Bazley's bounds for a two-electron quantum dot

Two electrons in ℝ² have H = ½(p₁² + p₂² + r₁² + r₂²) + V in oscillator units, with V = 3/r at distance r. In effective atomic units that is ω = 1/9. E is the second level with relative angular momentum 3 (a triplet) and an unexcited centre of mass.

Bounds are rounded outwards (lower ones down, upper ones up). Gaps and other percentages come from the printed numbers.

Write the state as f(r) times the free r³ exp(−r²/4). On f, H = 5 + K + V, and means ⟨…⟩ have the weight r⁷ exp(−r²/2). Here Krᵏ = k rᵏ − k(k + 6) rᵏ⁻², so Kr² = −16 + 2r² and Kr⁴ = −40r² + 4r⁴. ⟨Krᵏ⟩ = 0 and ⟨r⟩ = μ = (35/16)√(π/2) ≈ 2.741625 give ⟨r⁻¹⟩ = (1/7)μ, ⟨r²⟩ = 8, ⟨r³⟩ = 9μ, ⟨r⁴⟩ = 80, ⟨r⁵⟩ = 99μ, ⟨r⁶⟩ = 960, ⟨r⁷⟩ = 1287μ, ⟨r⁸⟩ = 13440 and ⟨r⁹⟩ = 19305μ.

K has eigenfunctions f₀ = 1, f₁ = 1 − (1/8)r² and f₂ = 1 − (1/4)r² + (1/80)r⁴, at 0, 2 and 4, and ⟨f₁²⟩ = ⟨1 − (1/4)r² + (1/64)r⁴⟩ = 1 − 2 + 5/4 = 1/4 and ⟨f₂²⟩ = ⟨1 − (1/2)r² + (7/80)r⁴ − (1/160)r⁶ + (1/6400)r⁸⟩ = 1 − 4 + 7 − 6 + 21/10 = 1/10. If P projects on the first n, Schwarz's inequality gives Bazley's V ≥ P(PV⁻¹P)⁻¹P. K plus this smaller operator is an n × n matrix with all other levels untouched, so its levels are lower bounds. V⁻¹ = r/3 needs
⟨f₀|r|f₀⟩ = ⟨r⟩ = μ
⟨f₀|r|f₁⟩ = ⟨r − (1/8)r³⟩ = μ − (9/8)μ = −(1/8)μ
⟨f₁|r|f₁⟩ = ⟨r − (1/4)r³ + (1/64)r⁵⟩ = μ − (9/4)μ + (99/64)μ = (19/64)μ
⟨f₀|r|f₂⟩ = ⟨r − (1/4)r³ + (1/80)r⁵⟩ = μ − (9/4)μ + (99/80)μ = −(1/80)μ
⟨f₁|r|f₂⟩ = ⟨r − (3/8)r³ + (7/160)r⁵ − (1/640)r⁷⟩ = μ − (27/8)μ + (693/160)μ − (1287/640)μ = −(7/128)μ
⟨f₂|r|f₂⟩ = ⟨r − (1/2)r³ + (7/80)r⁵ − (1/160)r⁷ + (1/6400)r⁹⟩ = μ − (9/2)μ + (693/80)μ − (1287/160)μ + (3861/1280)μ = (173/1280)μ.
Normalized, V⁻¹ ≈ [[0.9139, −0.2285, −0.03612], [−0.2285, 1.085, −0.3161], [−0.03612, −0.3161, 1.235]], which is inverted before rounding.
For n = 2, inverting and adding K gives [[1.155, 0.243], [0.243, 2.973]], with second eigenvalue 2.064 + √(0.909² + 0.243²) ≈ 3.005 < 4, so E − 5 ≥ 3.004.
For n = 3, inverting and adding K gives [[1.1675, 0.2763, 0.1049], [0.2763, 3.0611, 0.2796], [0.1049, 0.2796, 4.8842]], with second eigenvalue 3.054 < 6, so E − 5 ≥ 3.054.

From above, ⟨1/r − (1/8)r⟩ = (1/7)μ − (1/8)μ = (1/56)μ and ⟨1/r − (1/4)r + (1/64)r³⟩ = (1/7)μ − (1/4)μ + (9/64)μ = (15/448)μ give the Ritz matrix [[1.1750, 0.2937], [0.2937, 3.1015]], with second eigenvalue 2.13825 + √(0.96325² + 0.2937²) ≈ 3.145. Here are the bounds on E − 5, with gaps relative to V's shift of this level, about 1.07.
n | lower | upper | gap
2 | 3.004 | 3.146 | 13%
3 | 3.054 | 3.074 | 1.9%
4 | 3.0626 | 3.0695 | 0.64%
8 | 3.06741 | 3.06807 | 0.062%
16 | 3.067928 | 3.067992 | 0.0060%
32 | 3.0679807 | 3.0679866 | 0.00055%
The last step divides the gap by 0.0060/0.00055 ≈ 11 ≈ 2^3.5, and 94% of the rest is the lower bound's, measured from the middle of the final enclosure. Even functions miss the cusp f′(0)/f(0) = 3/7. Inner projections and Rayleigh–Ritz on 6 powers of r, odd ones included (20 ms), give 3.06798627408 ≤ E − 5 ≤ 3.06798627422. Altogether 8.06798627408 ≤ E ≤ 8.06798627422.